⁸⁹Y in the f5/2–p3/2–p1/2–g9/2 shell model with a Gaussian force

⁸⁹Y is modelled as eleven protons outside an inert ⁷⁸Ni core, in the finite basis of the orbits 0f5/2, 1p3/2, 1p1/2 and 0g9/2 at ε = 0, 1.1, 2.5 and 4 MeV. They interact only through the force v exp(−r₁₂²/b²), for oscillator orbitals of length b, with v = −30 MeV in spin singlets and 0 MeV in triplets. Bound the ground-state energy E, the lowest of 51,610 levels.

After allowing for any numerical error, bounds are rounded outwards (lower ones down, upper ones up). Gaps come from the printed numbers, and each set of other percentages is rounded to sum to 100%, counting any unlisted rest.

Some diagonal elements of the interaction V, in MeV:
p3/2–p3/2, J = 0, 2: −1.84, −0.58
p3/2–p1/2, J = 1, 2: 0, −1.17
p3/2–g9/2, J = 3…6: −0.97, −0.14, −0.37, 0
p1/2–p1/2, J = 0: −0.92
p1/2–g9/2, J = 4, 5: −0.05, −0.56
g9/2–g9/2, J = 0, 2, 4, 6, 8: −1.67, −0.81, −0.41, −0.25, −0.19
Between J = 0 pairs in f5/2, p3/2, p1/2, g9/2, V ≈ [−1.48, −0.57, −0.40, −1.39; −0.57, −1.84, −1.30, −0.69; −0.40, −1.30, −0.92, −0.49; −1.39, −0.69, −0.49, −1.67].

Average over all determinants of (f5/2)⁶ (p3/2)⁴ (p1/2)¹. Pair counts times means of the unrounded V are 15·(−0.4505) for f5/2–f5/2, 24·(−0.3873) for f5/2–p3/2, 6·(−0.3552) for f5/2–p1/2, 6·(−0.7945) for p3/2–p3/2 and 4·(−0.7309) for p3/2–p1/2. With Σε = 6.9, this centroid gives E ≤ −18.97.

H is the sum over 55 pairs of V + (ε₁ + ε₂)/10, whose lowest eigenvalues are at least −3.607 (J = 0⁺), −1.940 (J = 2⁺), −1.471 (J = 0⁺) and −1.023 (J = 7⁻). So E ≥ 55·(−3.607) ≥ −198.39. By Sasaki's bound one pair state holds at most (11 − 1)/2 = 5 pairs, so filling the multiplets gives E ≥ 5·(−3.607) + 25·(−1.940) + 5·(−1.471) + 20·(−1.023) ≥ −94.35.

Minimizing ⟨H⟩ over two-body density matrices that obey necessary conditions gives a lower bound. Coupled to good angular momentum, the matrix has 65 entries. D, Q and G require ⟨O†O⟩ ≥ 0 for O = aa, a†a† and a†a, and T1 and T2 require ⟨O†O + OO†⟩ ≥ 0 for a†a†a† and a†a†a, in blocks labelled by the rank and parity of O. Where a row's optimum clearly violates a block not yet imposed, one is named.
conditions | blocks, largest size | E ≥ | gap | violated eigenvalue | time
D | 13, 6 | −198.37 | 4512% | G(1⁺): −8.1 | 10 ms
DQ | 26, 6 | −188.04 | 4251% | G(1⁺): −4.5 | 20 ms
DG | 29, 9 | −21.25 | 39% | Q(0⁺): −0.20 | 40 ms
DQG | 42, 9 | −21.05 | 34% | T2(3/2⁺): −0.054 | 50 ms
+T1 | 63, 16 | −20.58 | 22% | T2(9/2⁺): −0.016 | 0.1 s
+T2 | 88, 50 | −20.41 | 18% | – | 0.7 s
From above, Hartree–Fock (70 ms) gives −18.97 and diagonalization in the better parity sector (25,802 states, 0.9 s) gives −19.69. So −20.41 ≤ E ≤ −19.69 MeV, with the lower bound from the +T2 row, whose own certificate isn't printed. Gaps to that upper bound are shares of 3.96 MeV, the depth of V's lowest eigenvalue.

In the trial state, the DQG certificate's squares make up its gap of 1.36 MeV (G 87%, D 10%, Q 3%). Of its 16 G blocks, these matter most. Listed, from unrounded values, are the lowest eigenvalue at the DQ optimum, the MeV lost if the block is dropped, its squares' value in the trial state, and the main transitions in its leading square.
block | eigenvalue | loss | value | transitions
(1⁺) | −4.50 | 4.3 | 0.58 | 60% g9/2→g9/2, 26% p3/2→p3/2, 6% p1/2→p3/2
(2⁻) | −4.50 | 0.90 | 0.10 | 96% g9/2→f5/2, 4% f5/2→g9/2
(3⁻) | −4.50 | 0.25 | 0.11 | 51% g9/2→p3/2, 45% g9/2→f5/2
(3⁺) | −4.50 | 0.19 | 0.08 | 83% g9/2→g9/2, 12% p3/2→p3/2
(4⁻) | −4.50 | 0.13 | 0.13 | 59% g9/2→f5/2, 26% g9/2→p1/2, 11% g9/2→p3/2
(5⁻) | −4.50 | 0.031 | 0.04 | 56% g9/2→f5/2, 24% g9/2→p1/2, 16% g9/2→p3/2
(2⁺) | −4.50 | 0.019 | 0.08 | 45% p3/2→f5/2, 21% f5/2→p3/2, 17% p1/2→p3/2

The orbits' occupations (uncertified), and the number of pairs in the fullest J = 0 state, with I the total spin:
optimum | f5/2 | p3/2 | p1/2 | g9/2 | pairs | ⟨I²⟩
DQ | 3.00 | 2.00 | 1.00 | 5.00 | 55.00 | −1424.3
DQG | 5.68 | 3.64 | 1.27 | 0.40 | 1.29 | 0.01
+T1 | 5.56 | 3.56 | 1.37 | 0.51 | 1.49 | 0.2
+T2 | 5.56 | 3.56 | 1.40 | 0.48 | 1.56 | 0.7
Hartree–Fock | 6.00 | 4.00 | 1.00 | 0 | 1.00 | 0.8
diagonalization | 5.88 | 3.95 | 0.99 | 0.18 | 1.07 | 0.8

The lowest level of each of these spins, with the same H, has these two lower bounds and upper bound:
I | DQG | +T2 | E ≤
1/2 | −21.03 | −20.41 | −19.69
3/2 | −20.96 | −20.34 | −18.15
5/2 | −20.83 | −20.18 | −18.59
7/2 | −20.65 | −19.93 | −16.35
9/2 | −20.39 | −19.60 | −17.88
11/2 | −20.06 | −19.18 | −16.54
13/2 | −19.66 | −18.68 | −16.19
These figures can't order I = 3/2, 5/2 or 7/2 against I = 1/2. Above the I = 1/2 level, I = 9/2 lies at 0.09 to 2.53, I = 11/2 lies at 0.51 to 3.87 and I = 13/2 lies at 1.01 to 4.22 MeV.